A moment bootstrap for the infinite-U Hubbard model on the honeycomb lattice with second-neighbour bonds at n = 2/3

Spin-½ electrons move on an infinite two-dimensional lattice with sites A and B in each cell, and the operators c are projected so that no site is doubly occupied. Each cell's bonds, with the far end's cell offset in brackets, are of two types:
  α (first neighbours): A–B, B–A(1,0), B–A(0,1), with t = 1
  β (second neighbours): A–A(1,0), B–B(1,0), A–A(0,1), B–B(0,1), A–A(1,−1), B–B(1,−1), with t = −0.5
Each site has nine bonds.

  H = −Σ_bonds t T_ij,

with T_ij = Σ_σ (c†_iσ c_jσ + h.c.) and n_i = n_i↑ + n_i↓. There are n = 2/3 electrons per site, or 4/3 per cell, and e is the ground-state energy per site. Which families of operators raise the lower bound on e most?

Bounds on e are rounded outwards (lower ones down, upper ones up), and a tiny safety margin can shift even round values. Gaps and percentages come from the rounded bounds.

For any operators O_a, the matrix ⟨O_a† O_b⟩ is positive semidefinite. The expectation values (moments) of a ground state averaged over the symmetries of H obey this. So the least energy of all symmetric moments that do, and that have the given density, is a lower bound, which a sum of squares certifies. Sites are named by position, so B10 is site B of cell (1,0). The equation of motion
  [c↑(A11), H] = 0.5 [c↑(A01) + c↑(A02) + c↑(A10) + c↑(A12) + c↑(A20) + c↑(A21)] − [c↑(B01) + c↑(B10) + c↑(B11)] − 0.25 n(A11) [c↑(A01) + c↑(A02) + c↑(A10) + c↑(A12) + c↑(A20) + c↑(A21)] + 0.5(S(A11)·σ [c(A01) + c(A02) + c(A10) + c(A12) + c(A20) + c(A21)])↑ + 0.5 n(A11) [c↑(B01) + c↑(B10) + c↑(B11)] − (S(A11)·σ [c(B01) + c(B10) + c(B11)])↑
suggests which O to try, with S_i the spin at i and σ the Pauli matrices.

Positive density matrices on single bonds, kept throughout, give e ≥ −2.0001. At that optimum the amplitudes g = ⟨c†_i↑ c_j↑⟩ around a site have Σg² = 9 × 0.1667² ≈ 0.250, above Pauli's limit ⟨n↑⟩(1 − ⟨n↑⟩) = 0.333 × 0.667 ≈ 0.222. Operators are taken from windows: those of radius 0 to 3, counted in bonds, around the sites A00 B00 A01 A10 hold 4, 19, 46 and 85 sites. Taking as O every c_i and c†_i in the largest window gives −1.0986. That optimum has Σg² = 3 × 0.140² + 6 × 0.043² ≈ 0.070. The site is empty, spin up or spin down with probabilities 0.333, 0.3335 and 0.3335, and Cauchy–Schwarz limits Σg² to 0.333 × 0.3335 ≈ 0.111. With windows of radius 0, 1, 2 and 3 this bound is −1.3334, −1.1433, −1.1066 and −1.0986.

Upper bounds come from trial states. Uncorrelated sites, filled at random, have energy 0. A Fermi sea with one fixed spin direction on each site (a net spin of 0.33 per site) gives e ≤ −0.8450. Separate strips holding 13/18 of the bonds, in matrix-product states of bond dimension 50, give e ≤ −0.7639. A gap is the distance from a lower bound to −0.8450, relative to the energy 0.8450 gained over the uncorrelated sites.

Each round now tries every remaining family and keeps the best. One-site operators fill the window of radius 1, and the others that of radius 0, which has 6 bonds. Here a pair i, j is a bond; a triple i, j, k is any three connected sites; ñ_i = n_i − 2/3. Adjoints and all spin components are included. The 5-site ρ is the density matrix of the sites A01 B01 A10 B10 A11. A ground state also has ⟨[H, O]⟩ = 0, which is tried for number-conserving O of low degree whose equation needs no new moments. Each entry is the rise of the rounded lower bound, in percent of the distance 0.2536 from −1.0986 to the upper bound, and 0 stands for anything under 0.05.
family | new moments at first | round 1 | round 2 | round 3 | round 4
{n_i, S_i, c†_i c_j} | 51 | 0.4 | 1.8 | 0 | 0
c_i c_j | 7 | 0 | 1.7 | 0 | 0
ñ_i c_j | 133 | 10.4 | 4.0 | kept | kept
S_i c_j | 137 | 26.9 | kept | kept | kept
S_i S_j | 4 | 0 | 0 | 0 | 0
ñ_i ñ_j | 3 | 0 | 0 | 0 | 0
c†_i c_j c_k | 343 | 0.7 | 3.5 | 2.2 | kept
ñ_i ñ_j c_k | 175 | 0 | 2.4 | 0.2 | 0.2
5-site ρ | 240 | 0 | 3.1 | 0.5 | 0.2
⟨[H, O]⟩ = 0 | 0 | no equations | no equations | 0 | 0
Once S_i c_j is in, the gain from 5-site ρ grows from 0% to 3.1%. Once S_i c_j is in, the gain from c†_i c_j c_k grows from 0.7% to 3.5%. Most of what 5-site ρ offered in round 2 is also supplied by ñ_i c_j.

In the ladder each row adds to those above it. The last columns are some uncertified means at one optimum. Sums and limits use their unrounded values.
added | moments | largest matrix | seconds for this solve alone | lower bound | gap | T_ij on α | T_ij on β | S_i·S_j on α | S_i·S_j on β | Σg² | its Cauchy–Schwarz limit
bonds only | 7 | 2 | <0.1 | −2.0001 | 137% | 0.667 | −0.667 | −0.102 | −0.102 | 0.250 | 0.111
c_i | 52 | 85 | 0.2 | −1.0986 | 30% | 0.561 | −0.171 | −0.089 | −0.116 | 0.070 | 0.111
S_i c_j | 189 | 97 | 0.3 | −1.0303 | 22% | 0.417 | −0.269 | 0.028 | 0.027 | 0.060 | 0.111
ñ_i c_j | 322 | 109 | 0.6 | −1.0202 | 21% | 0.409 | −0.271 | 0.030 | 0.019 | 0.059 | 0.111
c†_i c_j c_k | 647 | 133 | 2 | −1.0146 | 20% | 0.406 | −0.271 | 0.030 | 0.035 | 0.058 | 0.111
5-site ρ | 863 | 133 | 2 | −1.0141 | 20% | 0.403 | −0.273 | 0.027 | 0.019 | 0.058 | 0.111
all the others at once | 1073 | 145 | 3 | −1.0139 | 20% | 0.403 | −0.273 | 0.027 | 0.020 | 0.058 | 0.111

From the bound −1.0141 after round 4, leaving out c_i costs 0.2085; S_i c_j costs 0.0389; c†_i c_j c_k costs 0.0049; ñ_i c_j costs 0.0046; 5-site ρ costs 0.0005.

The gap 0.1689 of the best bound splits among the terms of H by the difference of their uncertified means:
term | coefficient per site | mean in the bound | in the best trial state | part of the gap
T_ij on α bonds | −1.5 | 0.40274 | 0.43580 | −0.0496
T_ij on β bonds | 1.5 | −0.27312 | −0.12756 | 0.2183
These approximate parts add up to 0.1687.

Result: −1.0139 ≤ e ≤ −0.8450, a gap of 20%.